Twelve spin-½ electrons on Haldane's sphere at 2l = 11 with Coulomb repulsion in graphene's n = 1 level, total spin 4

N = 12 spin-½ electrons share the 12 orbitals of one Landau level on a sphere, a finite shell with l = 11/2. That is the value 2l = N − 1 of the ferromagnetic ν = 1 state. With n_m the number of pairs of angular momentum 2l − m (spin triplets for odd m, singlets otherwise), and Haldane's pseudopotentials V_m as coefficients,
H = 0.8111 n₀ + 0.5896 n₁ + 0.4646 n₂ + 0.3697 n₃ + 0.3252 n₄ + 0.2977 n₅ + 0.2791 n₆ + 0.2661 n₇ + 0.2569 n₈ + 0.2506 n₉ + 0.2466 n₁₀ + 0.2447 n₁₁.
These are the rounded values for 1/r (in units of e²/εℓ) in graphene's n = 1 level (equal parts of n = 0 and n = 1), with r the chord in magnetic lengths ℓ and radius √5. There is no neutralizing background. Bound the lowest energy E with total spin S = 4.

Bounds are rounded outwards (lower ones down, upper ones up), and the certificate's constant down. Gaps come from the printed numbers.

The 12 numbers n_m ≥ 0 sum to 66, of which S(S + 1)/2 + 3N(N − 2)/8 = 55 are triplets. Spread evenly over the pair states they give 27.379, the mean energy of all 4,212 states with S = S_z = 4. The best S = 4 vector in 256 occupation states (0.1 s) gives E ≤ 26.513. Gaps to the upper bound are given as shares of the 0.866 gained below that mean.

Minimizing ⟨H⟩ over mean n_m, under conditions that every state obeys, bounds E from below. The rank-k density multipole has the square G_k = 12 + 2 Σ R_k(m) n_m ≥ 0, where the 6j symbol in R_k(m) = 12(−1)^m{11/2 11/2 11−m; 11/2 11/2 k} makes it a polynomial in x = (11 − m)(12 − m)/71.5 − 1: R₁ = x, R₂ = (429 x² + 6 x − 143)/280. The spin density gives G′_k = 36 + 2 (Σ_triplet − 3 Σ_singlet) R_k n_m ≥ 0.
With G₁ alone, the minimum 23.224 has n₃ = 682/15, n₄ = 11 and n₅ = 143/15, where R₁ ≈ 0.007, −0.217, −0.413 and G₁ = 0.
With G₁ and G₂ alone, the minimum 25.849 has n₁ = 280/19, n₃ ≈ 36.76, n₁₀ = 11 and n₁₁ = 3.5, where R₂ ≈ −0.055, −0.510, 0.916, 1.000 and G₁ = G₂ = 0.
With G₁, …, G₃ alone, the minimum 26.365 has n₀ ≈ 8.44, n₃ ≈ 42.65, n₇ ≈ 0.0477, n₈ ≈ 2.56 and n₉ ≈ 12.30, where R₃ ≈ 0.363, −0.049, 0.176, −0.167, −0.532 and G₁ = G₂ = G₃ = 0.
With G₁, …, G₆ alone, the minimum 26.375 has n₀ ≈ 8.51, n₃ ≈ 42.10, n₇ ≈ 5.06, n₈ ≈ 2.49, n₉ ≈ 0.731 and n₁₁ ≈ 7.11, where R₆ ≈ 0.025, −0.275, −0.087, −0.455, −0.259, 1.000 and G₁ = G₂ = G₃ = G₆ = 0.
Each row gives the bound, and the multipole that its minimum violates most (relative to its constant term), both from unrounded n_m.
conditions | E ≥ | gap | worst multipole | time
G_k, k ≤ 1 | 23.224 | 380% | G₂ = −49 | <1 ms
G_k, k ≤ 2 | 25.849 | 77% | G₇ = −31 | 1 ms
G_k, k ≤ 3 | 26.365 | 17% | G₈ = −21 | 2 ms
G_k, k ≤ 4 | 26.365 | 17% | G₈ = −21 | 2 ms
G_k, k ≤ 5 | 26.365 | 17% | G₈ = −21 | 2 ms
G_k, k ≤ 6 | 26.375 | 16% | G₇ = −36 | 2 ms
G_k, k ≤ 8 | 26.428 | 9.8% | G₉ = −8.2 | 3 ms
G_k, k ≤ 10 | 26.429 | 9.7% | G′₂ = −16 | 4 ms
all G_k, G′_k | 26.429 | 9.7% | all ≥ 0 | 10 ms
Onsager's choice, subtracting the potential's own multipole expansion, gives 26.426 (gap 10%).

A rounded certificate for the full linear program subtracts
0.1564 G₁ + 0.0715 G₂ + 0.0167 G₃ + 0.0003 G₄ + 0.0022 G₅ + 0.0046 G₆ + 0.0034 G₇ + 0.0014 G₈ + 0.0003 G₉ − 0.0001 (triplets − 55)
from H, leaving the constant −3.08710 and pair energies ≥ 0.44710. So E ≥ 66·0.44710 − 3.08710 ≥ 26.421. The best trial state's excess of 0.092 over that sits, by unrounded values, in G₂ (33%), G₃ (18%), G₆ (14%), G₇ (12%), G₈ (6%) and G₅ (5%), with the other 12% in smaller terms. The unrounded certificate, which isn't printed, proves the stronger 26.429.

For cubic O, O†O + OO† has no three-body part, so it constrains the n_m too. Its positivity for O = a†a†a† (T1: 28 blocks up to 4×4, 40 ms) gives 26.448 (gap 7.5%). Adding O = a†a†a (T2: 33 blocks up to 12×12, 0.2 s) gives 26.482 (gap 3.6%). In all, 26.482 ≤ E ≤ 26.513, with the lower bound from the run with T2, whose own certificate isn't printed.

The mean n_m for m ≤ 9 at each optimum, and the structure factor from all the unrounded n_m (uncertified):
m | x | spread evenly | linear program | + T1, T2 | best trial
0 | 0.85 | 3.24 | 0.0004 | 0.58 | 0.76
1 | 0.54 | 17.50 | 20.99 | 19.40 | 18.94
2 | 0.26 | 2.68 | 0.05 | 1.84 | 2.57
3 | 0.01 | 14.17 | 16.73 | 14.91 | 14.29
4 | −0.22 | 2.12 | 0.92 | 2.93 | 2.80
5 | −0.41 | 10.83 | 10.73 | 10.00 | 10.31
6 | −0.58 | 1.55 | 4.12 | 2.70 | 2.45
7 | −0.72 | 7.50 | 3.55 | 6.38 | 6.91
8 | −0.83 | 0.99 | 5.08 | 1.99 | 1.68
9 | −0.92 | 4.17 | 1.99 | 3.57 | 3.79
G_k/12 for k = 1, …, 11, linear program: 0, 0, 0, 0, 0, 0, 0, 0, 0, 1.05, 0.95.
+ T1, T2: 0.00, 0.02, 0.05, 0.16, 0.11, 0.14, 0.20, 0.29, 0.40, 0.50, 0.57.
Best trial: 0.00, 0.03, 0.08, 0.13, 0.18, 0.23, 0.27, 0.33, 0.38, 0.44, 0.48.

The same conditions, spin by spin:
S | E ≥ | E ≤
0 | 26.531 | 26.676
1 | 26.526 | 26.641
2 | 26.516 | 26.597
3 | 26.502 | 26.558
4 | 26.482 | 26.513
5 | 26.458 | 26.473
6 | 26.429 | 26.430
So the ground state has S = 6.